When does a Dirac level dive? Critical couplings of the softened Coulomb field 1/(r + 0.1) in two dimensions

In the continuum in two dimensions (ħ = c = 1, unit mass), the radial Dirac equations are G′ + κG/r = (1 + E − V)F and F′ − κF/r = (1 − E + V)G. Here V = −ζf, with f = 1/(r + 0.1). For κ = −1/2, 1/2 and −3/2, bound the ζ at which the lowest level reaches the lower continuum, E = −1. Errors are relative to that ζ.

Bounds are rounded outwards (lower ones down, upper ones up). Errors come from the printed numbers.

At E = −1, eliminating F leaves the form ∫[(G′ + κG/r)²/(ζf) + (2 − ζf)G²] dr, which is positive until the level dives. Completing the square with any y(r) gives ζ ≥ inf L, where L = (2 + y′ − 2κy/r)/((1 + y²)f). Setting the form to zero for a trial G, with averages in G², gives ζ ≤ (1 + √(1 + PK))/P, with P = ⟨f⟩ and K = ⟨(G′/G + κ/r)²/f⟩. From a simple start, and with coefficients from convex optimization, each step adds the term that does best and can be rounded and proved in interval arithmetic, with near ties going to the shorter formula. A few of the others, picked by rank, are compared with it, using unrounded and uncertified optima. The tables give L at a few radii, the lower bound's error, and the time to round and prove it. Errors are measured from the middle of a validated node count's interval.

Take κ = −1/2.
1. With y = 0.7, L = (2 + 0.7/r)/(1.49f) ≥ 1.1, tightest at r ≈ 0.19.
2. Adding ln(1 + 10r) removes 95% of the error. That gain would be 95% as large with r/(0.5 + r) and 56% with 1/(0.1 + r). With y = 0.03 + 0.532 ln(1 + 10r), y′ + y/r = 0.03/r + 0.532(ln(1 + 10r)/r + 10/(1 + 10r)) and L ≥ 1.478, tightest at r ≈ 0.042 and 0.41.
3. Adding r e^(−2r) removes 76% of the error. That gain would be 92% as large with r/(0.25 + r²) and 9.3% with r/(0.01 + r). With y = 0.03 + 0.605 ln(1 + 10r) − 0.565r e^(−2r), y′ + y/r = 0.03/r + 0.605(ln(1 + 10r)/r + 10/(1 + 10r)) + 1.13(r − 1)e^(−2r) and L ≥ 1.4918, tightest at r ≈ 0.056, 0.30 and 1.0.
4. Adding r/√(0.0025 + r²) removes 43% of the error. That gain would be 93% as large with r/(0.0001 + r²) and 18% with 1/(0.5 + r). With y = 0.01 + 0.607 ln(1 + 10r) − 0.593r e^(−2r) + 0.019r/√(0.0025 + r²), y′ + y/r = 0.01/r + 0.607(ln(1 + 10r)/r + 10/(1 + 10r)) + 1.186(r − 1)e^(−2r) + 0.76(1 + 200r²)/(1 + 400r²)^(3/2) and L ≥ 1.4937, tightest at r ≈ 0.029, 0.25 and 1.1.
A node count gives 1.49617 < ζ < 1.49618.
step | L(0.02) | L(0.092) | L(0.25) | L(0.61) | L(2) | error | time
1 | 2.98 | 1.24 | 1.13 | 1.50 | 3.31 | 26% | 6 ms
2 | 1.510 | 1.491 | 1.486 | 1.488 | 1.737 | 1.2% | 30 ms
3 | 1.5335 | 1.4940 | 1.4923 | 1.4937 | 1.5392 | 0.29% | 60 ms
4 | 1.4956 | 1.4961 | 1.4937 | 1.4974 | 1.5361 | 0.17% | 0.1 s
G = √r e^(−2.6r) has P ≈ 2.76116 and K = ⟨2.6²/f⟩ = 3.276, so ζ ≤ 1.511 (0.99%).

Take κ = 1/2.
1. With y = −0.7, L = (2 + 0.7/r)/(1.49f) ≥ 1.1, tightest at r ≈ 0.19.
2. Adding 1/√r removes 90% of the error. That gain would be 92% as large with r/(0.1 + r). With y = 1 − 0.747/√r, y′ − y/r = −1/r + 1.1205/r^(3/2) and L ≥ 1.893, tightest at r ≈ 0.063 and 0.47.
3. Adding e^(−10r) removes 52% of the error. That gain would be 89% as large with r/√(0.04 + r²). With y = 1.24 − 0.893/√r + 0.7e^(−10r), y′ − y/r = −1.24/r + 1.3395/r^(3/2) + (−0.7/r − 7)e^(−10r) and L ≥ 1.94, tightest at r ≈ 0.13 and 0.61.
A node count gives 1.98346 < ζ < 1.98347.
step | L(0.02) | L(0.083) | L(0.23) | L(0.58) | L(2) | error | time
1 | 2.98 | 1.28 | 1.12 | 1.46 | 3.31 | 45% | 6 ms
2 | 2.161 | 1.904 | 1.966 | 1.912 | 3.257 | 4.6% | 40 ms
3 | 2.140 | 1.947 | 1.959 | 1.942 | 2.841 | 2.2% | 90 ms
G = r^(3/2) e^(−4.3r) has P ≈ 2.09291 and K = ⟨(2/r − 4.3)²/f⟩ = 14147/3000 ≈ 4.71567, so ζ ≤ 2.054 (3.6%). G = r² e^(−7.2√r) has P ≈ 2.04897 and K = ⟨(2.5/r − 3.6/√r)²/f⟩ = 90018/21875 ≈ 4.11511, so ζ ≤ 1.9870 (0.18%).

Take κ = −3/2.
1. With y = 0.8, L = (2 + 2.4/r)/(1.64f) ≥ 2.43, tightest at r ≈ 0.35.
2. Adding ln(1 + 5r) removes 96% of the error. That gain would be 96% as large with r/(0.5 + r). With y = 0.18 + 0.5745 ln(1 + 5r), y′ + 3y/r = 0.54/r + 0.5745(3 ln(1 + 5r)/r + 5/(1 + 5r)) and L ≥ 2.722, tightest at r ≈ 0.21 and 0.73.
3. Adding r/(0.04 + r²) removes 76% of the error. That gain would be 86% as large with r/√(0.01 + r²). With y = 0.08 + 0.6197 ln(1 + 5r) + 0.022r/(0.04 + r²), y′ + 3y/r = 0.24/r + 0.6197(3 ln(1 + 5r)/r + 5/(1 + 5r)) + 1.1(2 + 25r²)/(1 + 25r²)² and L ≥ 2.7311, tightest at r ≈ 0.30 and 0.79.
A node count gives 2.73394 < ζ < 2.73395.
step | L(0.07) | L(0.19) | L(0.39) | L(0.75) | L(2) | error | time
1 | 3.76 | 2.59 | 2.44 | 2.70 | 4.10 | 11% | 7 ms
2 | 2.908 | 2.723 | 2.727 | 2.722 | 2.818 | 0.44% | 30 ms
3 | 2.7363 | 2.7344 | 2.7318 | 2.7313 | 2.7958 | 0.10% | 80 ms
G = r^(3/2) e^(−4.2r) has P ≈ 2.05616 and K = ⟨4.2²/f⟩ = 10.164, so ζ ≤ 2.763 (1.1%). G = r² e^(−7√r) has P ≈ 1.96480 and K = ⟨(0.5/r − 3.5/√r)²/f⟩ = 19943/2160 ≈ 9.23287, so ζ ≤ 2.7357 (0.064%).

The local and trial bounds alone prove that κ = −1/2 dives before κ = 1/2, and prove that κ = 1/2 dives before κ = −3/2.